Band minimum with Rashba spin–orbit coupling, in a hexagonal lattice with plane group p6mm

A spin-½ particle in the infinite plane has H = p² + 0.6 p₁σy − 0.6 p₂σx + V, where p₁ and p₂ are the components of −i∇ along ∇x and across it (on the side of ∇y), and

V = −0.4 C₁ − 0.2 C₂ − 0.2 C₃
C₁ = cos(2x − y) + cos(x − 2y) + cos(x + y)
C₂ = cos 2x + cos 2y + cos(2x − 2y)
C₃ = cos(3x − 2y) + cos(3x − y) + cos(2x − 3y) + cos(2x + y) + cos(x − 3y) + cos(x + 2y)

The coordinates are the phases bᵢ·r of the cell's reciprocal basis, so ∇² = ∂x² + ∂x∂y + ∂y², with energies in units of ħ²b₁²/2m. Reciprocal vectors G = (h, j) have integer entries, and |G|² = h² + hj + j². Bound its least energy E₁ over all Bloch vectors.

Bounds are rounded outwards (lower ones down, upper ones up), and squared distances are rounded up. Percentages come from the printed numbers.

Term by term, V ≥ v = −(0.4×3 + 0.2×3 + 0.2×6) = −3. First bound E₀, the least energy of p² + V, whose eigenfunction is positive and so fully symmetric.

function | t = p² | mean square
f₁ = 1 | 0 | 1
f₂ = cos x + cos y + cos(x − y) | 1 | 3/2
f₃ = cos(2x − y) + cos(x − 2y) + cos(x + y) | 3 | 3/2
f₄ = cos 2x + cos 2y + cos(2x − 2y) | 4 | 3/2
f₅ = cos(3x − 2y) + cos(3x − y) + cos(2x − 3y) + cos(2x + y) + cos(x − 3y) + cos(x + 2y) | 7 | 3
f₆ = cos 3x + cos 3y + cos(3x − 3y) | 9 | 3/2
f₇ = cos(4x − 2y) + cos(2x − 4y) + cos(2x + 2y) | 12 | 3/2
f₈ = cos(4x − 3y) + cos(4x − y) + cos(3x − 4y) + cos(3x + y) + cos(x − 4y) + cos(x + 3y) | 13 | 3
f₉ = cos 4x + cos 4y + cos(4x − 4y) | 16 | 3/2
f₁₀ = cos(5x − 3y) + cos(5x − 2y) + cos(3x − 5y) + cos(3x + 2y) + cos(2x − 5y) + cos(2x + 3y) | 19 | 3

C₁f₁ = f₃
C₂f₁ = f₄
C₃f₁ = f₅
Vf₁ = −0.4 f₃ − 0.2 f₄ − 0.2 f₅
C₁f₃ = (3/2) f₁ + f₃ + f₆ + (1/2) f₇
C₂f₃ = f₂ + (1/2) f₅ + (1/2) f₈
C₃f₃ = f₂ + f₄ + (1/2) f₅ + (1/2) f₈ + f₉ + (1/2) f₁₀
Vf₃ = −0.6 f₁ − 0.4 f₂ − 0.4 f₃ − 0.2 f₄ − 0.2 f₅ − 0.4 f₆ − 0.2 f₇ − 0.2 f₈ − 0.2 f₉ − 0.1 f₁₀

Orthogonal to f₁ and f₃, p² + V ≥ t + v ≥ 1 − 3 = −2. So E = −2.037 is a lower bound if the Schur complement of p² + V − E on f₁ and f₃ is nonnegative. Each other function lowers that by at most the product of its couplings over t + v − E, which leaves [[a, b], [b, c]], with
a = 2.037 − 0.06/3.037 − 0.12/6.037 ≥ 1.9973
c = 6.9555 − 0.24/0.037 − 0.06/3.037 − 0.12/6.037 − 0.24/8.037 − 0.06/11.037 − 0.12/12.037 − 0.06/15.037 − 0.03/18.037 ≥ 0.3784
|b| = |−0.6 − 0.06/3.037 − 0.12/6.037| ≤ 0.6397
As a > 0 and ac ≥ b², E₀ ≥ −2.037. From above, f₁ + u f₃ has energy (−1.2 u + 3.9 u²)/(1 + 1.5 u²), and u = 0.15 gives E₀ ≤ −0.089. More functions give −0.1956 ≤ E₀ ≤ −0.1955.

Without V the least energy is min [p² − 0.6 |p|] = −0.09, so E₁ ≥ −3.090. Multiplying the minimizing spinor plane wave by that eigenfunction gives E₁ ≤ E₀ − 0.09 ≤ −0.285. Completing squares, H = (p₁ + 0.3σy)² + (p₂ − 0.3σx)² − 0.18 + V. A gauge field, even a matrix one, can't bring the kinetic energy below that of the spinor's modulus, so this diamagnetic inequality gives E₁ ≥ E₀ − 0.18 ≥ −0.376. Or give a share s of p² to the spin terms and the rest to V, and add the two parts' least energies. These rows include the best of s = 0.1, 0.2, …, 0.9:

s | spin part ≥ | lattice part ≥ | E₁ ≥
0.1 | −0.900 | −0.246 | −1.146
0.3 | −0.300 | −0.421 | −0.721
0.5 | −0.180 | −0.715 | −0.895

V's symmetries, with the spin turned to match, and time reversal leave 1/12 of the zone, a triangle with corners Γ = (0, 0), M = (1/2, 0) and K = (1/3, 1/3). Keep 374 spinor waves, and use H ≥ p² − 0.6 |p| − 3 on the rest, with |p| ≥ |G| − max |k|, in a Schur complement at energy 0.4, to get a lower matrix. Cut the domain into cells, and let μ be the lower matrix's least eigenvalue at k, which is at most the lowest band there. For any point c, μ − |k − c|² is concave in k, so its least value at the corners bounds the whole cell. With rounded entries, eight triangles give E₁ ≥ −0.329:

corners | μ there | c | squared distance to c | least difference
Γ, (1/4, 0), (1/12, 1/12) | −0.279, −0.319, −0.307 | (0.2, 0) | 0.040, 0.003, 0.011 | −0.322
(1/12, 1/12), (1/4, 0), (1/6, 1/6) | −0.307, −0.319, −0.321 | (0.2, 0.09) | 0.015, 0.007, 0.005 | −0.326
(1/6, 1/6), (1/3, 1/12), (1/4, 1/4) | −0.321, −0.318, −0.315 | (0.24, 0.15) | 0.005, 0.007, 0.012 | −0.327
(1/4, 0), (1/3, 1/12), (1/6, 1/6) | −0.319, −0.318, −0.321 | (0.24, 0.09) | 0.008, 0.009, 0.006 | −0.327
(1/4, 0), (3/8, 0), (1/3, 1/12) | −0.319, −0.318, −0.318 | (0.29, 0.04) | 0.005, 0.006, 0.006 | −0.324
(1/4, 1/4), (1/3, 1/12), K | −0.315, −0.318, −0.301 | (0.33, 0.17) | 0.007, 0.008, 0.028 | −0.329
(1/3, 1/12), M, K | −0.318, −0.303, −0.301 | (0.36, 0.16) | 0.009, 0.023, 0.027 | −0.328
(3/8, 0), M, (1/3, 1/12) | −0.318, −0.303, −0.318 | (0.36, 0.04) | 0.002, 0.016, 0.002 | −0.320

Ritz's value at about (0.182, 0.182), found by the bisection below, gives E₁ ≤ −0.320619. The slack is the distance to the best upper bound, as a share of E₀ − E₁ ≈ 0.125. Now bisect the worst cell repeatedly, each half keeping its parent's bound if that is better. Here the corner values and distances aren't rounded.

method | E₁ ≥ | slack | time
diamagnetic | −0.376 | 44% | –
sharing, s = 0.3 | −0.721 | 320% | –
one triangle | −0.374 | 43% | 0.2 s
eight triangles | −0.3262 | 4.5% | 2.1 s
30 triangles | −0.32151 | 0.71% | 8.0 s
120 triangles | −0.320623 | 0.0032% | 33 s

So −0.320623 ≤ E₁ ≤ −0.320619. At Γ the band is at least −0.279, so the minimum isn't there. The spin terms gain between 1.38 and 1.40 times what they do without V. At other couplings:

spin–orbit terms times | E₀ − E₁ | without V | a near-best k
0.5 | [0.030, 0.031] | 0.023 | (0.11, 0.06)
1 | [0.125, 0.126] | 0.090 | (0.18, 0.18)
1.5 | [0.295, 0.296] | 0.203 | (0.31, 0.31)